Searching for the best lower bound from a fixed number of operators: one O–H σ bond and one lone pair of [H₃C···H···OCH₃]⁻ with H1 2.37 Å from C2 and 0.97 Å from O

The reacting complex [H₃C···H···OCH₃]⁻, with H1 2.37 Å from C2 and 0.97 Å from O, in a straight line. We keep 4 electrons in 3 localized RHF/cc-pVDZ orbitals, and freeze the other 24. Filled in the mean field: 1 = σ(H1–O), 2 = sp(O). Empty: 3 = σ*(H1–O).

Let a_p and b_p remove an up and a down electron from orbital p, and E_pq = a_p†a_q + b_p†b_q. Then H = Σ h_pq E_pq + ½ Σ (pq|rs) (E_pq E_rs − δ_qr E_ps) is defined by these rounded integrals, with h_pq = h_qp and (pq|rs) = (qp|rs) = (rs|pq). Any others are set to zero. That can drop small repulsion integrals, apart from their mean field, which we add to h. With that and the rounding, this H is only a model of the active space. Energies are in millihartree.
h11 = −2789, h22 = −2596, h33 = −1346, h12 = −292, h13 = 393, h23 = 46
(11|11) = 877, (11|22) = 596, (11|33) = 686, (22|22) = 881, (22|33) = 493, (33|33) = 643
(12|12) = 33, (13|13) = 162, (23|23) = 31
(11|12) = 25, (11|13) = −103, (11|23) = −45, (22|12) = 31, (22|13) = −156, (22|23) = 22, (33|12) = 8, (33|13) = −3, (33|23) = −40
(12|13) = −22, (12|23) = −21, (13|23) = −12

E₀ is the lowest energy of this finite-basis H for 4 electrons with total spin 0. ⟨H⟩ is linear in the moments γ_pq = ⟨E_pq⟩ and Γ(pq|rs) = ⟨E_pq E_rs⟩ − δ_qr γ_ps, the spin-free one- and two-electron reduced density matrices (RDMs). As H is real, we can take the state to be real, with γ_pq = γ_qp and Γ(pq|rs) = Γ(rs|pq) = Γ(qp|sr). Minimizing ⟨H⟩ over all values of the moments that meet a chosen set of necessary conditions is a semidefinite program, and gives a lower bound (the variational 2-RDM method, or bootstrap).

Our operators are the excitations E_pq, the triplet excitations M_pq = √6 b_p†a_q, the singlet pairs S_pq = b_q a_p + b_p a_q, the triplet pairs T_pq = √6 a_q a_p, the hole pairs S† and T†, and c_p = √2 a_p and c†. The square roots only clear fractions. Averaging a state over all directions of its spin leaves γ and Γ unchanged, so we always do so, for trial states too. Then γ and Γ determine the averages of our operators' products. Normal ordering gives
⟨E_pq†E_rs⟩ = δ_pr γ_qs + Γ(qp|rs)
⟨M_pq†M_rs⟩ = 3δ_pr γ_qs − Γ(qp|rs) − 2Γ(qs|rp)
⟨S_pq†S_rs⟩ = Γ(pr|qs) + Γ(ps|qr)
For holes, add 2δ_pq w_rs + 2δ_rs w_pq − δ_ps w_rq − δ_rq w_ps to each Γ(pq|rs), where w = δ − γ.

The N-representability conditions that we impose are:
- Sum rules, two for the number of electrons and one for the total spin: R = Σ γ_pp − 4, R_pq = Σ_r Γ(pq|rr) − 3γ_pq and V_pq = Σ_r Γ(pr|rq) are zero.
- Box bounds: 0 ≤ γ_pp ≤ 2, 0 ≤ Γ(pp|qq) ≤ 4, and any other γ is within ±1 and Γ within ±2.
- ⟨A†A⟩ ≥ 0 for each single operator A above.
- The square O†O has ⟨O†O⟩ ≥ 0 for every real combination O of the operators in a chosen basis, so that their moment matrix ⟨A†B⟩ is positive semidefinite. It has a block for each type of operator, and the constant 1 counts as type E. Complete blocks give the P (S, T), Q (S†, T†) and G (E, M) conditions. With only two holes, Q alone would already be exact.

This H is small enough to diagonalize, so we do that first. To make a trial state, we take the main kets of the exact lowest state, and optimize and round their amplitudes. This trial state, which we don't normalize, gives an upper bound. In its kets, pq creates the singlet pair a_p†b_q† + a_q†b_p†, and pp creates a_p†b_p†.
ψ = 200|11 22⟩ − 15|22 33⟩ − 3|11 33⟩ − 3|12 33⟩
Its energy is U ≈ −6706.979, and its correlation energy, counted from its first ket, is 13.0. The orbitals hold 1.99, 2.00 and 0.01 electrons. By the gap we mean U minus the lower bound, and by a gain or loss a rise or fall of the lower bound. We also solve with complete blocks beforehand, and use that bound and E₀ to judge our progress and decide when to stop.

We start with the operators that act only within orbitals {1, 3}:
Block E: 1, E11, E13, E31, E33
Block M: M11, M13, M31, M33
Block S: S11, S13, S33
Block S†: S11†, S13†, S33†
Block T: T13
Block T†: T13†
Block c: c1, c3
Block c†: c1†, c3†
The bound is then −7910.

We may add 11 operators, and want the smallest gap. We first choose them greedily. At each step we look for single operators or small groups that would rule out the current minimizer, and shortlist them, mainly by cheap estimates that use ψ. We try each candidate by solving again, and keep the one that raises the bound most per operator. Those that we show or work through are picked afterwards: the winner, and a sample that favours large gains and violations. Choices are made before rounding, and ties or very near ties are broken arbitrarily. Gains, losses and computed bounds follow from the rounded gaps, so a very small gain or loss shows as zero. Moments, matrix entries, weights and other diagnostics are each rounded from unrounded values, so they can disagree in the last digits, or show as zero when small. Numbers are computed in floating point unless they are called proved. Proved bounds are rounded outwards, and the windows between them come from the printed numbers, as do percentages. By the minimizer we mean the optimal moments, taken near their analytic centre if they aren't unique.

The dual solution is a certificate: it writes ⟨H⟩ as the bound plus nonnegative terms, such as weighted squares. A term's slack is its value in ψ, so the slacks add up to the gap and show where the bound, or ψ, falls short. In a tight certificate, an operator's square can therefore have a large weight only if the operator nearly annihilates ψ. A certificate's split into squares isn't unique, so squares that we quote in different places can come from different splits. In tables, O combines the new operators, and perhaps some already in the basis, so that its square has a negative average at the minimizer.

Step 1. The gap is 1203. We try 23 candidates, and show 9.
Terms with most slack, taking at most one from each block: 326(1 − γ12) has 325; 119(2 + Γ(22|23)) has 237.
The off-diagonal moments that lower the minimizer's energy most, relative to ψ, are γ12 = 1 (0.00 in ψ; coefficient −584 in ⟨H⟩, counting every term with this moment), Γ(11|23) = 2 (0.00 in ψ; coefficient −90 in ⟨H⟩), Γ(23|33) = 2 (0.00 in ψ; coefficient −80 in ⟨H⟩) and Γ(12|13) = 2 (0.00 in ψ; coefficient −44 in ⟨H⟩).
add | O | ⟨O†O⟩ | in ψ | gain
E12 | E12 − E33 | −4.0 | 0.03 | 630
E21 | E13 − E21 | −4.0 | 0.01 | 541
E23 | E23 − E33 | −4.0 | 0.03 | 522
M12, M23 | M12 + M23 + 0.7 M31 | −26 | 2.8 | 1073
M21 | M11 + M21 | −12 | 0 | 226
M23 | M23 + M33 | −12 | <0.1 | 484
S12 | S33 − 0.8 S12 | −5.1 | 1.2 | 172
S23 | S23 − S33 | −8.0 | 0.04 | 129
S22† | S13† − S22† | −8.0 | <0.01 | 211
We keep E12, which moves an electron from sp(O) to σ(H1–O). Since E12 puts an electron into the nearly full σ(H1–O), it nearly annihilates ψ, and its square averages to only 0.012 there. The new certificate has E12 in the square of E12 − 0.13 E13 − 0.009 E11 − 0.24 + …, with weight 663, and its cross terms with E12 supply −326 of the coefficient −584 of γ12 in ⟨H⟩.

Step 2. The gap is 573. We try 20 candidates, and show 10.
Off the diagonal, the energy is lowered most by γ12 = 0.28 (0.00 in ψ; coefficient −584 in ⟨H⟩), Γ(23|33) = 2 (0.00 in ψ; coefficient −80 in ⟨H⟩), Γ(12|32) = 2 (0.00 in ψ; coefficient −42 in ⟨H⟩) and Γ(11|23) = 0.87 (0.00 in ψ; coefficient −90 in ⟨H⟩).
The minimizer has Γ(12|32) = 2 (0.00 in ψ; coefficient −42 in ⟨H⟩), γ22 = 2, γ33 = 0.08, Γ(12|21) = −1.92 and Γ(23|32) = −0.08. For O = E12 − E23,
⟨O†O⟩ = [γ22 + Γ(12|21)] + [γ33 + Γ(23|32)] − 2Γ(12|32) = 0.08 + 0.00 − 4.00 = −3.92, against 0.01 in ψ.
Adding E23 would constrain Γ(23|33), Γ(12|32) and Γ(13|23), whose box-bound terms have slack 248 + 84 + 47 = 379. It gains 439.
Other candidates:
add | O | ⟨O†O⟩ | in ψ | gain
M23 | M23 + M33 | −12 | <0.1 | 351
M32 | M13 + 0.6 M32 | −4.9 | 2.1 | 169
S22 | S13 − S22 − S33 | −12 | 3.9 | 162
S23 | S23 − S33 | −7.8 | 0.04 | 307
S12† | S12† − 0.6 S33† | −3.4 | 1.4 | 52
S22† | S13† − S22† | −8.0 | <0.01 | 211
S23† | S23† − 0.6 S33† | −2.4 | 1.4 | 177
T23 | T13 − 0.9 T23 | −1.3 | 0.02 | 61
c2† | c2† + 0.9 c1† | −0.44 | 0.005 | 61
We keep E23, which moves an electron from σ*(H1–O) to sp(O). To see why E23 and E31 go together, note that E23|12 33⟩ = −E31|11 22⟩. These kets have amplitudes −3 and 200 in ψ, so they cancel in E23 − 0.015 E31. Its square averages to 0.00045 in ψ, against 0.00089 for E23 alone. The new certificate has E23 in the square of E23 − 0.14 E33 − 0.05 E12 − 0.03 E31 − 0.27 + …, with weight 447, and its cross terms with E23 supply all of the coefficient −42 of Γ(12|32) in ⟨H⟩.

Step 3. The gap is 134.2. We try 16 candidates, and show 8.
Terms with most slack: 33(2 + Γ(12|12)) has 66; 31(2 + Γ(23|23)) has 61.
(a) The minimizer has Γ(12|12) = −2 (0.00 in ψ; coefficient 33 in ⟨H⟩), γ11 = 1.98, γ22 = 2.00 and Γ(12|21) = −1.98. For O = E12 + E21,
⟨O†O⟩ = [γ22 + Γ(12|21)] + [γ11 + Γ(12|21)] + 2Γ(12|12) = 0.02 + 0.00 − 4.00 = −3.98, against 0.02 in ψ.
Adding E21 would constrain Γ(12|12), whose box-bound term has slack 66. It gains 71.1.
(b) The minimizer has Γ(23|23) = −2 (−0.03 in ψ; coefficient 31 in ⟨H⟩). For A = M23 and B = M32,
⟨A†A⟩ = 3γ33 − 2Γ(22|33) − Γ(23|32) = 0
⟨A†B⟩ = −3Γ(23|23) = 6, ⟨B†B⟩ = 3γ22 − 2Γ(22|33) − Γ(23|32) = 5.92
So O = A − 0.6B has ⟨O†O⟩ = −5.1, against 2.0 in ψ.
Adding M23 and M32 would constrain Γ(23|23), whose box-bound term has slack 61. They gain 65.8, and separately they gain 4.4 and 1.1.
(c) The minimizer has Γ(23|23) = −2 (−0.03 in ψ; coefficient 31 in ⟨H⟩), Γ(22|22) = 1.99 and Γ(33|33) = 0.02. For O = S33 + 0.6 S22,
⟨O†O⟩ = 2Γ(33|33) + 0.72Γ(22|22) + 2.4Γ(23|23) = 0.04 + 1.43 − 4.80 = −3.33, against 1.4 in ψ.
Adding S22 would constrain Γ(12|12) and Γ(23|23), whose box-bound terms have slack 66 + 61 = 127. It gains 68.3.
Gains from other candidates: E32 → 61.9; M12 and M21 → 72.4; M21 → 4.3; S22† → 129.7; S23† → 3.4.
We keep S22†, which puts a singlet pair into sp(O). Note that S22†|11 33⟩ = S33†|11 22⟩. These kets have amplitudes −3 and 200 in ψ, so they cancel in S22† + 0.015 S33†. Its square averages to 0 in ψ, against 0.00089 for S22† alone. The new certificate has S22† in the square of S22† − 0.32 S13† + 0.03 S11† + 0.03 S33†, with weight 299, and its cross terms with S22† supply all of the coefficient 33 of Γ(12|12) in ⟨H⟩.

Step 4. The gap is 4.52. We try 13 candidates, and show 7.
Slack in each block or other part of the certificate, leaving out any that rounds to zero: single operators 0.18, E 3.99, M 0.20, S† 0.15.
The minimizer has Γ(12|13) = 0.060 (0.00 in ψ; coefficient −44 in ⟨H⟩), γ11 = 1.98, γ33 = 0.02, Γ(12|21) = −1.98 and Γ(13|31) = 0.00. For O = E21 − 0.9 E13,
⟨O†O⟩ = [γ11 + Γ(12|21)] + 0.81[γ33 + Γ(13|31)] − 1.8Γ(12|13) = 0.000 + 0.016 − 0.108 = −0.092, against 0.011 in ψ.
Adding E21 gains 2.82.
Other candidates:
add | O | ⟨O†O⟩ | in ψ | gain
E32 | E13 − 0.7 E23 + 0.1 E31 − 0.05 E32 − 0.02 E11 | −0.0033 | 0.0032 | 0.97
M12 | M11 − 0.6 M12 | −0.037 | 0.0054 | 2.67
M21 | M21 + 0.9 M13 | −0.28 | 0.030 | 1.73
S23 | S33 − 0.7 S23 + 0.1 S11 | −0.014 | 0.011 | 1.02
S12† | S12† + 0.6 S11† | −0.027 | 0.0036 | 2.85
S23† | S23† − 0.9 S11† | −0.19 | 0.018 | 1.17
We keep S12†, which puts a singlet pair into σ(H1–O) and sp(O). Note that S12†|12 33⟩ = −S33†|11 22⟩. These kets have amplitudes −3 and 200 in ψ, so they cancel in S12† − 0.015 S33†. Its square averages to 0 in ψ, against 0.00089 for S12† alone. The new certificate has S12† in the square of S12† + 0.26 S13† − 0.15 S22† − 0.014 S33† + …, with weight 411, and its cross terms with S12† supply −23 of the coefficient −24 of Γ(13|23) in ⟨H⟩.

Step 5. The gap is 1.665. We try 9 candidates, and show 5.
Slack by part: E 1.53, M 0.09, S† 0.05.
The minimizer has Γ(12|13) = 0.054 (0.00 in ψ; coefficient −44 in ⟨H⟩), γ11 = 1.99, γ33 = 0.01, Γ(12|21) = −1.99 and Γ(13|31) = 0.00. For O = E21 − 0.9 E13,
⟨O†O⟩ = [γ11 + Γ(12|21)] + 0.81[γ33 + Γ(13|31)] − 1.8Γ(12|13) = 0.000 + 0.008 − 0.097 = −0.089, against 0.011 in ψ.
Adding E21 gains 1.500.
Other candidates:
add | O | ⟨O†O⟩ | in ψ | gain
M12 | M13 − 0.4 M12 − 0.09 M31 | −0.0040 | 0.0080 | 0.688
M21 | M21 + 0.9 M13 | −0.26 | 0.030 | 1.479
S23 | S33 − 0.8 S23 + 0.1 S11 | −0.0069 | 0.013 | 0.255
S23† | S23† − 0.9 S11† | −0.18 | 0.018 | 1.522
We keep S23†, which puts a singlet pair into sp(O) and σ*(H1–O). Since S23† puts an electron into the nearly full sp(O), it nearly annihilates ψ, and its square averages to about 0 there. The new certificate has S23† in the square of S23† − 0.24 S12† + 0.15 S22† − 0.05 S11† + …, with weight 211, and its cross terms with S23† supply all of the coefficient −44 of Γ(12|13) in ⟨H⟩.

With 5 operators added, the bound is −6707.122 and the gap is 0.143. We stop here, because the gap is already small enough. From now on we allow only 5 operators, instead of 11.

Later choices can make earlier ones redundant, so we next try swaps. We take out each of the added operators in turn, try up to 20 likely others in its place, and list the best of them. For up to seven rounds we make the best swap, unless it gains very little. After the first round, a table may show only the best swap and a random sample of the others.

Swap 1. The gap is 0.143.
Slack by part: E 0.005, M 0.041, S† 0.097.
take out | gap without it | put in | gap then
E12 | 0.143 | – | –
E23 | 0.143 | – | –
S12† | 3.35 | M32 | 0.558
S22† | 127.7 | S22 | 61.2
S23† | 1.665 | E21 | 0.165
These swaps would gain very little, if anything, so we stop.

A greedy search favours the blocks that it has already opened. So for each block that lacks more than 3 operators at the start, we also try filling it first, and using the others only once it stops gaining. In both stages we undo any last steps that gain little per operator. These are the operators picked, with the gap after each:
Block E first: E12 → 573; E23 → 134.2; E21 → 63.1; E32 → 1.765; S22† → 0.355.
Block M first: M12 and M23 → 130.2; M21 → 61.6; M32 → 0.143.
We also try a beam search, with a tighter shortlist. It extends each basis by only its most promising candidates, and keeps the best four such bases of each size, counting those with equal gaps as one. It picks these, with the gap after each: M12 and M23 → 130.2; M21 → 61.6; M32 → 0.143.

We can also work downwards, by completing blocks and then repeatedly dropping the new operators that the certificate needs least, until few enough are left:
blocks completed | new operators | gap with them all | left after pruning | gap
all | 22 | 0.143 | M23, M32, S12†, S22†, S23† | 0.143

The greedy choice is still the best that we kept, with a gap of 0.143.

Completing every block, which gives all of P, Q and G, would leave a gap of 0.143. Adding the T1 and T2 conditions as well, ⟨O†O + OO†⟩ ≥ 0 for every cubic O, would leave 0.143.

For a proof in whole numbers, we take the conditions that we chose, and leave out operators or split blocks wherever that loses little. We then search for whole numbers near their sum-of-squares certificate for 100⟨H⟩, by lattice reduction and simulated annealing, having found nothing good enough for 20⟨H⟩ or 40⟨H⟩. Each Gram matrix Z below is given by its lower triangle. It is positive semidefinite, since in Gaussian elimination every pivot is positive, and so Σ Z_AB ⟨A†B⟩ ≥ 0.

S12†: 102990
S13†: −1350 60984
S22†: 11950 −1050 59201
S11†: 11650 −4950 825 56329
S23†: −8650 10200 3100 −1100 47630
S33†: −600 50 775 4050 0 329
Pivots: 102990, 60966, 57801, 54628, 44913, 0.22

Sum rules: 54042 R − 18796 R11 − 18800 R12 − 13900 R13 − 24594 R22 − 6300 R23 + 26264 R33 − 50012 V11 − 22800 V12 + 13100 V13 − 49758 V22 − 1700 V23 + 5228 V33
Subtract the averages of all these from 100⟨H⟩. For example, these coefficients of 100⟨H⟩ split as follows:
γ12: −58400 = −114800 (S†) + 56400 (sum rules)
Γ(12|21): 3300 = 102990 (S†) − 99770 (sum rules) + 80 (remainder)
Γ(12|22): 6200 = 47800 (S†) − 41600 (sum rules)
Γ(13|13): 16200 = 16200 (S†)
Γ(13|23): −2400 = −2400 (S†)
Γ(13|31): 16200 = 60984 (S†) − 44784 (sum rules)
Γ(23|23): 3100 = 3100 (S†)
Γ(23|32): 3100 = 47630 (S†) − 44530 (sum rules)
The remainder is −670476 − 40γ11 + 80γ33 + 148Γ(11|33) + 80Γ(12|21), which by the box bounds is at least −670716.
So E₀ ≥ −670716/100. The computed bound was −6707.122, so this shorter proof gives up 0.038.

With the trial state, we have proved −6707.160 ≤ E₀ ≤ −6706.978, a window of 0.182, or 1.4% of ψ's correlation energy. Our earlier diagonalization gave E₀ ≈ −6707.122, so the lower bound is off by 0.038 and the upper by 0.144.